The spinless Salpeter equation for a particle of mass 1 in the Tietz potential

In the continuum in three dimensions (ħ = c = 1), H = √(p² + 1) + V(r), with V = −0.45/(r(1 + 0.02r)²). Bound the lowest level E for ℓ = 0, 1 and 2. Gaps are relative to the binding energy below 1.

Bounds are rounded outwards (lower ones down, upper ones up). Gaps and other percentages come from the printed numbers.

Two local substitutes for the root give lower bounds. One is Herbst's inequality, which in the sector ℓ is |p| ≥ C/r with C = 2Γ(ℓ/2 + 1)²/Γ(ℓ/2 + ½)². It's applied after √(p² + 1) ≥ s|p| + √(1 − s²) for any s in [0, 1]. The other uses that the square root is operator monotone: for any φ(r), 1 + p² ≥ M = 1 + φ′ + (2ℓ + 2)φ/r − φ², so H ≥ V + √M if M ≥ 0. From above, the root lies below each tangent (1 + p² + μ²)/(2μ), which gives a Schrödinger operator, and Ritz's method can take it exactly in momentum space. All bounds are proved in interval arithmetic. Brackets show the gap to the best bound on the other side.

For ℓ = 0, where the binding energy is about 0.112 (uncertified):
- With C = 2/π and s = 0.71, V + 0.71C/r ≥ 0, with its minimum at r → ∞, and the mass adds about 0.7042, so E ≥ 0.704 (166%).
- φ = 0.29/r + 0.517 gives M = 0.2059/r² + 0.73414/r + 0.732711 and E ≥ 0.855 (31%), tightest at r ≈ 0.34 and ∞.
- φ = 0.2821/r + 0.504 + 0.29/(10 + r) gives M = 0.20251959/r² + 0.7236432/r + 0.745984 + 0.416382/(r(10 + r)) − 0.29232/(10 + r) − 0.3741/(10 + r)² and E ≥ 0.863 (24%), tightest at r ≈ 1.4 and ∞.
- φ = 0.282056/r + 0.502 + 0.481/(10 + r) − 0.019587e^(−0.2r) gives M = 0.202500412864/r² + 0.720815776/r + 0.747996 − 0.028124738256e^(−0.2r)/r + 0.023582748e^(−0.2r) + 0.690662128/(r(10 + r)) − 0.482924/(10 + r) − 0.000383650569e^(−0.4r) + 0.018842694e^(−0.2r)/(10 + r) − 0.712361/(10 + r)² and E ≥ 0.864 (23%), tightest at r ≈ 0.80 and 3.8.
- The best φ solves a Klein–Gordon problem: a validated node count shows 1 + p² ≥ max(0.864 − V, 0)², so E ≥ 0.864 (23%).
- The nonrelativistic tangent μ = 1 adds 1 to the level of p²/2 + V, at most −0.0848, so E ≤ 0.916 (46%).
- The tangent μ = 1.12 adds about 1.0064 to the level of p²/2.24 + V, at most −0.0968, so E ≤ 0.910 (41%).
- The radial function e^(−0.61r) has ⟨V⟩ ≈ −0.2577 and ⟨p²⟩ = 0.3721, so Jensen's inequality would put its kinetic term below 1.1714. Its momentum density, ∝ p²/(p² + 0.3721)⁴, gives about 1.1550, so E ≤ 0.898 (30%).
- Polynomials of 4, 6 and 8 terms times e^(−1.2r) give E ≤ 0.89295, 0.89017 and 0.88954 (2.9 s).
So 0.864 ≤ E ≤ 0.88954, a gap of 23%. The last Ritz step gained 2.5% of that.

For ℓ = 1, where the binding energy is about 0.0125 (uncertified):
- With C = π/2 and s = 0.29, V + 0.29C/r ≥ 0, with its minimum at r → ∞, and the mass adds about 0.95703, so E ≥ 0.9570 (244%).
- φ = 1.5/r gives M = 2.25/r² + 1 and E ≥ 0.9696 (143%), tightest at r ≈ 4.9.
- φ = 0.07/r + 12.5/(50 + r) gives M = 0.2051/r² + 1 + 48.25/(r(50 + r)) − 168.75/(50 + r)² and E ≥ 0.9862 (10%), tightest at r ≈ 8.6.
- φ = 0.071/r + 4.14/(50 + r) + 0.14242 gives M = 0.207959/r² + 0.54945636/r + 0.9797165436 + 15.97212/(r(50 + r)) − 1.1792376/(50 + r) − 21.2796/(50 + r)² and E ≥ 0.987471 (0.20%), tightest at r ≈ 4.2 and 13.
- The best φ gives E ≥ 0.987477 (0.15%).
- The nonrelativistic tangent μ = 1 adds 1 to the level of p²/2 + V, at most −0.0119033, so E ≤ 0.988097 (5.0%).
- The tangent μ = 1.023 adds about 1.0002586 to the level of p²/2.046 + V, at most −0.0124039, so E ≤ 0.987855 (3.0%).
- The radial function r e^(−0.22r) has ⟨V⟩ ≈ −0.0360280 and ⟨p²⟩ = 0.0484, so Jensen's inequality would put its kinetic term below 1.0239141. Its momentum density, ∝ p⁴/(p² + 0.0484)⁶, gives about 1.0235973, so E ≤ 0.987570 (0.74%).
- Polynomials of 4, 6 and 8 terms times r e^(−0.3r) give E ≤ 0.9875095, 0.9874970 and 0.9874957 (3.0 s).
So 0.987477 ≤ E ≤ 0.9874957, a gap of 0.15%. The last Ritz step gained 7.0% of that.

For ℓ = 2, where the binding energy is about 0.00135 (uncertified):
- With C = 8/π and s = 0.18, V + 0.18C/r ≥ 0, with its minimum at r → ∞, and the mass adds about 0.983667, so E ≥ 0.9836 (1110%).
- φ = 2.5/r gives M = 6.25/r² + 1 and E ≥ 0.99599 (197%), tightest at r ≈ 16.
- φ = 0.11/r + 13.68/(100 + r) gives M = 0.5379/r² + 1 + 79.0704/(r(100 + r)) − 200.8224/(100 + r)² and E ≥ 0.998623 (2.0%), tightest at r ≈ 12 and 33.
- φ = 0.1/r + 14.3/(100 + r) − 0.0006r e^(−0.05r) gives M = 0.49/r² + 1 − 0.00408e^(−0.05r) + 0.00003r e^(−0.05r) − 0.00000036r²e^(−0.1r) + 82.94/(r(100 + r)) + 0.01716r e^(−0.05r)/(100 + r) − 218.79/(100 + r)² and E ≥ 0.998633 (1.3%), tightest at r ≈ 16 and 42.
- The best φ gives E ≥ 0.99865018 (0.014%).
- The nonrelativistic tangent μ = 1 adds 1 to the level of p²/2 + V, at most −0.001312806, so E ≤ 0.99868720 (2.7%).
- The tangent μ = 1.0058 adds about 1.000016723 to the level of p²/2.0116 + V, at most −0.001346201, so E ≤ 0.99867053 (1.5%).
- The radial function r² e^(−0.11r) has ⟨V⟩ ≈ −0.007316319 and ⟨p²⟩ = 0.0121, so Jensen's inequality would put its kinetic term below 1.006031809. Its momentum density, ∝ p⁶/(p² + 0.0121)⁸, gives about 1.006017741, so E ≤ 0.99870143 (3.8%).
- Polynomials of 4, 6 and 8 terms times r² e^(−0.12r) give E ≤ 0.99865248, 0.99865049 and 0.99865037 (3.4 s).
So 0.99865018 ≤ E ≤ 0.99865037, a gap of 0.014%.

The step from ℓ = 0 to ℓ = 1 is therefore between 0.097 and 0.124.